NO¹⁴⁺ at a bond length of 0.5, lowest π state: a two-sided bound from Temple's inequality, and the terms that raise the lower bound

An electron moves around two fixed nuclei on the z axis: A, of charge 8, at z = −0.25, and B, of charge 7, at z = 0.25. Its distances are a from A and b from B. E is the lowest level with angular momentum 1 about the z axis. In atomic units, without the constant Coulomb energy between A and B,
  H = −∇²/2 + V, with V = −8/a − 7/b.
The task is to bound E from both sides, without a basis set. Proved bounds are rounded outwards at each step, starting from unrounded values. The window and the final percentages come from the printed energies, and a number after “at most” is rounded up.

Use the prolate spheroidal coordinates λ = 2(a + b) and μ = 2(a − b), and let p = λ² − μ², so that λ ≥ 1, −1 ≤ μ ≤ 1 and V = 4μ/p − 60λ/p. The lowest state is unique and has no nodes beyond those that its symmetry forces, so it is χ times a function of λ and μ, where χ = x + iy. As ∇²χ = 0, ∇²(χf) = χΔf, where Δf = ∇²f + 2∇χ·∇f/χ. Then
  |∇λ|² = 16(λ² − 1)/p, |∇μ|² = 16(1 − μ²)/p, ∇λ·∇μ = 0, Δλ = 64λ/p, Δμ = −64μ/p.

Let E₁ be the next level among states of this form, or the start of their continuum if there is none. On these states (H − E)(H − E₁) ≥ 0, as no level lies between. For a trial state with mean ⟨H⟩ < E₁ and variance σ² = ⟨H²⟩ − ⟨H⟩², that gives
  ⟨H⟩ − σ²/(E₁ − ⟨H⟩) ≤ E ≤ ⟨H⟩ (Temple's inequality).
E₁ may be replaced by a proved lower bound that is still above ⟨H⟩, but not by a variational estimate, which is too high. So first bound E₁ from below.

Give the nuclei shares κ₁ and κ₂ of the kinetic energy, with κ₁ + κ₂ = 1. The two parts are hydrogen-like, with levels −32/(κ₁n²) and −49/(2κ₂n²) for n ≥ 2. At the best split, these add up to −(8/n₁ + 7/n₂)²/2. By Weyl's inequality, n₁ = n₂ = 2 bounds the lowest level, and n₁ = 3, n₂ = 2 the second. This proves E₁ ≥ −1369/72 ≥ −19.02.

That argument ignores how much the two nuclei's lowest orbitals overlap. The Birman–Schwinger principle uses it. Let T = (k² − ∇²)/2. The eigenvalues of T⁻¹(1/a) are 1/(kn) for n ≥ 2, and the largest belongs to the Sturmian χ exp(−ka). So in the inner product ⟨f|T|g⟩,
  kT⁻¹(8/a + 7/b) ≤ 5 + (8Π₁ + 7Π₂)/6,
where Π₁ and Π₂ project on the two nuclei's Sturmians. Their overlap is O = (1 + w + w²/3) exp(−w), with w = 0.5k, so the second largest eigenvalue of 8Π₁ + 7Π₂ is Λ = 7.5 − √(0.25 + 56O²). At most one level lies below −k²/2 if 5 + Λ/6 ≤ k. Iterate, working from unrounded values and rounding k up:
  k | O | Λ | 5 + Λ/6
  6.17 | 0.3319 | 4.9666 | 5.8278
  5.83 | 0.3657 | 4.7178 | 5.7863
  5.79 | 0.3699 | 4.6873 | 5.7812
The condition holds at k = 5.79, which proves E₁ ≥ −16.77.

The better of these is E₁ ≥ −16.77. Now take ψ = χP exp(−S). For any function g,
  H(χg exp(−S)) = χ(Wg + ∇S·∇g − Δg/2) exp(−S), with W = V + ΔS/2 − |∇S|²/2.
The variance is the mean square of Hψ/ψ − ⟨H⟩, the deviation of the local energy. Each round shows how much of it lies in a few regions, but chooses its term by scanning a fixed list of 15 terms for P and 3 for S, with S limited to three terms in all. A constant in a denominator is tried at two values, and the better is used. Terms are ranked by the lower bound that they give. The best term, one of the next four, the one with the lowest ⟨H⟩ and a few drawn at random are shortlisted and optimized more thoroughly, and the best of them is kept. A large variational calculation, which is no part of the proof, is done first to set the regions and the constants, to measure gains and to judge when to stop.
The tables below are only computed. Those of the shortlists use unrounded values, and leave out near-ties with the best. For each state that is kept, P is optimized again after S is rounded, and ⟨H⟩ and σ² are enclosed by quadrature with rigorous error bounds.

Start with S = 1.44λ + 0.2μ and P = 1. The local energy is
  W = −16.5888(λ² − 1)/p − 0.32(1 − μ²)/p − 13.92λ/p − 2.4μ/p,
so its mean and variance follow from those of its terms, which are shown rounded:
  term | mean | covariances with the terms so far
  (λ² − 1)/p | 0.756764 | 0.027961
  (1 − μ²)/p | 0.243236 | −0.027961, 0.027961
  λ/p | 0.544870 | −0.026857, 0.026857, 0.041311
  μ/p | −0.024324 | 0.000803, −0.000803, −0.005823, 0.032171
Then ⟨H⟩ ≈ −20.1579 and σ² ≤ 3.11. Temple's correction is at most 3.11/3.38 ≤ 0.921, which proves −21.079 ≤ E ≤ −20.157.

Round 1. Of five regions, which may overlap, those with the most variance are:
  region | probability | share of σ² | mean deviation there
  a < 0.25 | 7% | 31% | −1.4
  μ < −0.7 | 7% | 29% | −2.5
  μ > 0.6 | 7% | 40% | −3.0
With S = αλ + βμ, some shortlisted terms for P have these values of ∇S·∇g − Δg/2:
  g = μ²/λ: (−16/λ + 16μ²/λ³ + 16αμ²/λ² + 32βμ/λ + 96μ²/λ − 16αμ² − 32βμ³/λ)/p
  g = λ: (16α(λ² − 1) − 32λ)/p
  g = λμ: (16αμ(λ² − 1) + 16βλ(1 − μ²))/p
With all the parameters optimized again for each shortlisted term:
  term | its coefficient | ⟨H⟩ | σ² | lower bound
  μ² in S | −0.25 | −20.2321 | 0.171 | −20.281
  μ²/λ in P | 0.29 | −20.2098 | 0.719 | −20.419
  λ in P | 0.26 | −20.1562 | 3.04 | −21.054
  λμ in P | no gain (meaning under about 1% of what is left to gain)
Keep μ² in S. Rounded, S = 1.44λ + 0.14μ − 0.25μ² and P = 1.
Then ⟨H⟩ ≈ −20.23227 and σ² ≤ 0.171. Temple's correction is at most 0.171/3.46 ≤ 0.0495, which proves −20.2818 ≤ E ≤ −20.2322.

Round 2. Of five regions, which may overlap, those with the most variance are:
  region | probability | share of σ² | mean deviation there
  a < 0.25 | 7% | 15% | −0.01
  λ > 3.21 | 9% | 35% | 0.79
  μ < −0.7 | 8% | 12% | −0.04
With S = αλ + βμ + γμ², some shortlisted terms for P have these values of ∇S·∇g − Δg/2:
  g = μ⁴: (32(7μ⁴ − 3μ²) + 64β(μ³ − μ⁵) + 128γ(μ⁴ − μ⁶))/p
  g = 1/λ²: (48/λ⁴ + 32α/λ³ + 16/λ² − 32α/λ)/p
  g = λμ⁴: (96λ(2μ⁴ − μ²) + 64βλ(μ³ − μ⁵) + 128γλ(μ⁴ − μ⁶) + 16αμ⁴(λ² − 1))/p
  g = 1/(5 + λ): (16α(1 − λ²)/(5 + λ)² + 32λ/(5 + λ)² + 16(1 − λ²)/(5 + λ)³)/p
  g = λ³: (48(λ − 3λ³) + 48α(λ⁴ − λ²))/p
  g = μ³: (48(3μ³ − μ) + 48β(μ² − μ⁴) + 96γ(μ³ − μ⁵))/p
With all the parameters optimized again for each shortlisted term:
  term | its coefficient | ⟨H⟩ | σ² | lower bound
  μ⁴ in P | −0.012 | −20.232206 | 0.167 | −20.2805
  1/λ² in P | −0.062 | −20.239005 | 0.0405 | −20.25067
  λμ⁴ in P | no gain
  1/(5 + λ) in P | −3.2 | −20.240719 | 0.00650 | −20.24259
  λ³ in P | −0.0023 | −20.238775 | 0.0698 | −20.2589
  μ³ in P | 0.0098 | −20.232215 | 0.167 | −20.2804
Keep 1/(5 + λ) in P. Rounded, S = 1.58λ + 0.142μ − 0.256μ² and P = 1 − 3.23/(5 + λ).
Then ⟨H⟩ ≈ −20.240726 and σ² ≤ 0.00651. Temple's correction is at most 0.00651/3.47 ≤ 0.00188, which proves −20.24261 ≤ E ≤ −20.24072.

Round 3. Of five regions, which may overlap, those with the most variance are:
  region | probability | share of σ² | mean deviation there
  a < 0.25 | 7% | 52% | −0.06
  b < 0.2 | 2% | 4% | −0.04
  μ < −0.7 | 8% | 35% | 0.05
With S = αλ + βμ + γμ², some shortlisted terms for P have these values of ∇S·∇g − Δg/2:
  g = μ: (16β(1 − μ²) + 32γ(μ − μ³) + 32μ)/p
  g = μ²: (16(5μ² − 1) + 32β(μ − μ³) + 64γ(μ² − μ⁴))/p
  g = λ²: (16 − 32αλ − 80λ² + 32αλ³)/p
  g = λμ²: (16λ(3μ² − 1) + 32βλ(μ − μ³) + 64γλ(μ² − μ⁴) + 16αμ²(λ² − 1))/p
With all the parameters optimized again for each shortlisted term:
  term | its coefficient | ⟨H⟩ | σ² | lower bound
  μ³ in P | 0.0047 | −20.240797 | 0.00256 | −20.24153
  μ in P | no gain
  μ² in P | no gain
  λ² in P | 0.017 | −20.240730 | 0.00617 | −20.24251
  λμ⁴ in P | −0.0032 | −20.240735 | 0.00408 | −20.24191
  λμ² in P | no gain
Keep μ³ in P. Rounded, S = 1.58λ + 0.15μ − 0.257μ² and P = 1 − 3.23/(5 + λ) + 0.005μ³.
Then ⟨H⟩ ≈ −20.2408028 and σ² ≤ 0.00261. Temple's correction is at most 0.00261/3.47 ≤ 7.53×10⁻⁴, which proves −20.241556 ≤ E ≤ −20.240802.

Round 4. Of five regions, which may overlap, those with the most variance are:
  region | probability | share of σ² | mean deviation there
  a < 0.25 | 7% | 24% | −0.035
  b < 0.2 | 2% | 30% | −0.01
  μ > 0.6 | 9% | 34% | −0.012
With S = αλ + βμ + γμ², some shortlisted terms for P have these values of ∇S·∇g − Δg/2:
  g = λμ: (16αμ(λ² − 1) + 16βλ(1 − μ²) + 32γλ(μ − μ³))/p
  g = 1/(1 + λ): (16α(1 − λ²)/(1 + λ)² + 32λ/(1 + λ)² + 16(1 − λ²)/(1 + λ)³)/p
  g = μ⁶: (48(9μ⁶ − 5μ⁴) + 96β(μ⁵ − μ⁷) + 192γ(μ⁶ − μ⁸))/p
With all the parameters optimized again for each shortlisted term:
  term | its coefficient | ⟨H⟩ | σ² | lower bound
  λμ in P | no gain
  μ² in P | −0.0063 | −20.2407988 | 0.00252 | −20.241526
  μ⁴ in P | −0.0044 | −20.2408201 | 4.07×10⁻⁴ | −20.240937
  1/λ² in P | −0.0032 | −20.2408082 | 0.00224 | −20.241453
  1/(1 + λ) in P | −0.075 | −20.2408089 | 0.00222 | −20.241447
  μ⁶ in P | −0.0029 | −20.2408180 | 7.24×10⁻⁴ | −20.241027
Keep μ⁴ in P. Rounded, S = 1.581λ + 0.15μ − 0.265μ² and P = 1 − 3.24/(5 + λ) + 0.0042μ³ − 0.0044μ⁴.
Then ⟨H⟩ ≈ −20.2408188 and σ² ≤ 4.13×10⁻⁴. Temple's correction is at most 4.13×10⁻⁴/3.47 ≤ 1.20×10⁻⁴, which proves −20.240939 ≤ E ≤ −20.240818.

Round 5. Of five regions, which may overlap, those with the most variance are:
  region | probability | share of σ² | mean deviation there
  a < 0.25 | 7% | 19% | within ±0.0005
  λ > 3.21 | 8% | 29% | −0.034
  μ < −0.7 | 8% | 25% | 0.019
With all the parameters optimized again for each shortlisted term:
  term | its coefficient | ⟨H⟩ | σ² | lower bound
  1/(1 + λ) in P | −0.072 | −20.24083040 | 9.97×10⁻⁵ | −20.2408591
  λμ² in P | −0.00067 | −20.24082069 | 3.84×10⁻⁴ | −20.2409313
  1/λ² in P | −0.0030 | −20.24082965 | 1.29×10⁻⁴ | −20.2408669
  μ⁶ in P | 0.00050 | −20.24082005 | 4.02×10⁻⁴ | −20.240936
Keep 1/(1 + λ) in P. Rounded, S = 1.568λ + 0.15μ − 0.265μ² and P = 1 − 2.74/(5 + λ) + 0.0046μ³ − 0.0048μ⁴ − 0.074/(1 + λ).
Then ⟨H⟩ ≈ −20.24083031 and σ² ≤ 1.03×10⁻⁴. Temple's correction is at most 1.03×10⁻⁴/3.47 ≤ 2.97×10⁻⁵, which proves −20.2408601 ≤ E ≤ −20.2408303.
The last table's best bound is within the search's tolerance of the large calculation's E, so stop here.

The window is 3.0×10⁻⁵ wide, at most 1.5×10⁻⁶ of the binding energy below the continuum for this symmetry at 0. The large variational calculation gives E ≈ −20.2408332 and E₁ ≤ −12.9 (computed). So 90% of the window lies below E, and a better bound on E₁ could cut Temple's correction by at most 53%.